Supersymmetric fermions on a graph of seven sites and ten bonds

Spinless fermions may not occupy both ends of a bond, and the bonds are 1–2, 2–3, 2–4, 2–5, 3–5, 4–5, 4–6, 5–6, 5–7, 6–7. Pᵢ projects on the states with all neighbours of i empty, and H = Σᵢ λᵢ²Pᵢ + Σ λᵢλⱼ(Pᵢc†ᵢcⱼPⱼ + h.c.), the second sum over bonds. Find the lowest eigenvalue E₀, and the particle numbers N at which it occurs, for
  (a) λ = (1, 3, 2, 3, 1, 2, 1)
  (b) λ = (1, 1, 1, 1, 1, 1, 1)
  (c) λ = (2, 2, 3, 2, 2, 3, 1)
  (d) λ = (1, 1, 1, 2, 1, 1, 1)

(a) Q = Σ λᵢcᵢPᵢ has Q² = 0 and QQ† + Q†Q = H. So H ≥ 0, and Q pairs every state of positive energy with one of the other parity. Counting configurations by N gives Witten's index 1 − 7 + 11 − 5 + 1 = 1, so E₀ = 0. With kets listing the occupied sites, created in ascending order, Q|i⟩ = λᵢ|∅⟩ and
  Q|13⟩ = −2|1⟩ + |3⟩; Q|14⟩ = −3|1⟩ + |4⟩; Q|15⟩ = −|1⟩ + |5⟩; Q|16⟩ = −2|1⟩ + |6⟩; Q|17⟩ = −|1⟩ + |7⟩; Q|26⟩ = −2|2⟩ + 3|6⟩; Q|27⟩ = −|2⟩ + 3|7⟩; Q|34⟩ = −3|3⟩ + 2|4⟩; Q|36⟩ = −2|3⟩ + 2|6⟩; Q|37⟩ = −|3⟩ + 2|7⟩; Q|47⟩ = −|4⟩ + 3|7⟩
  Q|134⟩ = 3|13⟩ − 2|14⟩ + |34⟩; Q|136⟩ = 2|13⟩ − 2|16⟩ + |36⟩; Q|137⟩ = |13⟩ − 2|17⟩ + |37⟩; Q|147⟩ = |14⟩ − 3|17⟩ + |47⟩; Q|347⟩ = |34⟩ − 3|37⟩ + 2|47⟩
  Q|1347⟩ = −|134⟩ + 3|137⟩ − 2|147⟩ + |347⟩
On N = 1 to 4, Q has the ranks 1, 6, 4, 1, whatever the λ, as rescaling each ket by the product of its λᵢ shows. A sector has as many zero-energy states as configurations, minus the ranks of Q into it and out of it. At N = 2 the number of zero-energy states is 11 − 6 − 4 = 1, namely 6|14⟩ − 15|16⟩ + 12|17⟩ + 25|26⟩ − 50|27⟩ + 12|34⟩ − 30|36⟩ + 24|37⟩ + 30|47⟩. On that state Q gives the coefficients −18 + 30 − 12 on |1⟩, −50 + 50 on |2⟩, −36 + 60 − 24 on |3⟩, 6 + 24 − 30 on |4⟩, −15 + 75 − 60 on |6⟩, 12 − 150 + 48 + 90 on |7⟩, and Q† gives −12 + 12 on |134⟩, 30 − 30 on |136⟩, −24 + 24 on |137⟩, 6 − 36 + 30 on |147⟩, 12 − 72 + 60 on |347⟩. All these sums vanish. So E₀ = 0, and it occurs only at N = 2.

(b) Now
  Q|13⟩ = −|1⟩ + |3⟩; Q|14⟩ = −|1⟩ + |4⟩; Q|15⟩ = −|1⟩ + |5⟩; Q|16⟩ = −|1⟩ + |6⟩; Q|17⟩ = −|1⟩ + |7⟩; Q|26⟩ = −|2⟩ + |6⟩; Q|27⟩ = −|2⟩ + |7⟩; Q|34⟩ = −|3⟩ + |4⟩; Q|36⟩ = −|3⟩ + |6⟩; Q|37⟩ = −|3⟩ + |7⟩; Q|47⟩ = −|4⟩ + |7⟩
  Q|134⟩ = |13⟩ − |14⟩ + |34⟩; Q|136⟩ = |13⟩ − |16⟩ + |36⟩; Q|137⟩ = |13⟩ − |17⟩ + |37⟩; Q|147⟩ = |14⟩ − |17⟩ + |47⟩; Q|347⟩ = |34⟩ − |37⟩ + |47⟩
  Q|1347⟩ = −|134⟩ + |137⟩ − |147⟩ + |347⟩
On N = 1 to 4, Q has the ranks 1, 6, 4, 1. At N = 2 the number of zero-energy states is 11 − 6 − 4 = 1, namely |14⟩ − 4|16⟩ + 3|17⟩ + 8|26⟩ − 8|27⟩ + |34⟩ − 4|36⟩ + 3|37⟩ + 2|47⟩. On that state Q gives the coefficients −1 + 4 − 3 on |1⟩, −8 + 8 on |2⟩, −1 + 4 − 3 on |3⟩, 1 + 1 − 2 on |4⟩, −4 + 8 − 4 on |6⟩, 3 − 8 + 3 + 2 on |7⟩, and Q† gives −1 + 1 on |134⟩, 4 − 4 on |136⟩, −3 + 3 on |137⟩, 1 − 3 + 2 on |147⟩, 1 − 3 + 2 on |347⟩. All these sums vanish. So E₀ = 0, and it occurs only at N = 2.

(c) Now
  Q|13⟩ = −3|1⟩ + 2|3⟩; Q|14⟩ = −2|1⟩ + 2|4⟩; Q|15⟩ = −2|1⟩ + 2|5⟩; Q|16⟩ = −3|1⟩ + 2|6⟩; Q|17⟩ = −|1⟩ + 2|7⟩; Q|26⟩ = −3|2⟩ + 2|6⟩; Q|27⟩ = −|2⟩ + 2|7⟩; Q|34⟩ = −2|3⟩ + 3|4⟩; Q|36⟩ = −3|3⟩ + 3|6⟩; Q|37⟩ = −|3⟩ + 3|7⟩; Q|47⟩ = −|4⟩ + 2|7⟩
  Q|134⟩ = 2|13⟩ − 3|14⟩ + 2|34⟩; Q|136⟩ = 3|13⟩ − 3|16⟩ + 2|36⟩; Q|137⟩ = |13⟩ − 3|17⟩ + 2|37⟩; Q|147⟩ = |14⟩ − 2|17⟩ + 2|47⟩; Q|347⟩ = |34⟩ − 2|37⟩ + 3|47⟩
  Q|1347⟩ = −|134⟩ + 2|137⟩ − 3|147⟩ + 2|347⟩
On N = 1 to 4, Q has the ranks 1, 6, 4, 1. At N = 2 the number of zero-energy states is 11 − 6 − 4 = 1, namely 4|14⟩ − 12|16⟩ + 28|17⟩ + 39|26⟩ − 117|27⟩ + 6|34⟩ − 18|36⟩ + 42|37⟩ + 26|47⟩. On that state Q gives the coefficients −8 + 36 − 28 on |1⟩, −117 + 117 on |2⟩, −12 + 54 − 42 on |3⟩, 8 + 18 − 26 on |4⟩, −24 + 78 − 54 on |6⟩, 56 − 234 + 126 + 52 on |7⟩, and Q† gives −12 + 12 on |134⟩, 36 − 36 on |136⟩, −84 + 84 on |137⟩, 4 − 56 + 52 on |147⟩, 6 − 84 + 78 on |347⟩. All these sums vanish. So E₀ = 0, and it occurs only at N = 2.

(d) Now
  Q|13⟩ = −|1⟩ + |3⟩; Q|14⟩ = −2|1⟩ + |4⟩; Q|15⟩ = −|1⟩ + |5⟩; Q|16⟩ = −|1⟩ + |6⟩; Q|17⟩ = −|1⟩ + |7⟩; Q|26⟩ = −|2⟩ + |6⟩; Q|27⟩ = −|2⟩ + |7⟩; Q|34⟩ = −2|3⟩ + |4⟩; Q|36⟩ = −|3⟩ + |6⟩; Q|37⟩ = −|3⟩ + |7⟩; Q|47⟩ = −|4⟩ + 2|7⟩
  Q|134⟩ = 2|13⟩ − |14⟩ + |34⟩; Q|136⟩ = |13⟩ − |16⟩ + |36⟩; Q|137⟩ = |13⟩ − |17⟩ + |37⟩; Q|147⟩ = |14⟩ − 2|17⟩ + |47⟩; Q|347⟩ = |34⟩ − 2|37⟩ + |47⟩
  Q|1347⟩ = −|134⟩ + 2|137⟩ − |147⟩ + |347⟩
On N = 1 to 4, Q has the ranks 1, 6, 4, 1. At N = 2 the number of zero-energy states is 11 − 6 − 4 = 1, namely 2|14⟩ − 7|16⟩ + 3|17⟩ + 14|26⟩ − 14|27⟩ + 2|34⟩ − 7|36⟩ + 3|37⟩ + 4|47⟩. On that state Q gives the coefficients −4 + 7 − 3 on |1⟩, −14 + 14 on |2⟩, −4 + 7 − 3 on |3⟩, 2 + 2 − 4 on |4⟩, −7 + 14 − 7 on |6⟩, 3 − 14 + 3 + 8 on |7⟩, and Q† gives −2 + 2 on |134⟩, 7 − 7 on |136⟩, −3 + 3 on |137⟩, 2 − 6 + 4 on |147⟩, 2 − 6 + 4 on |347⟩. All these sums vanish. So E₀ = 0, and it occurs only at N = 2.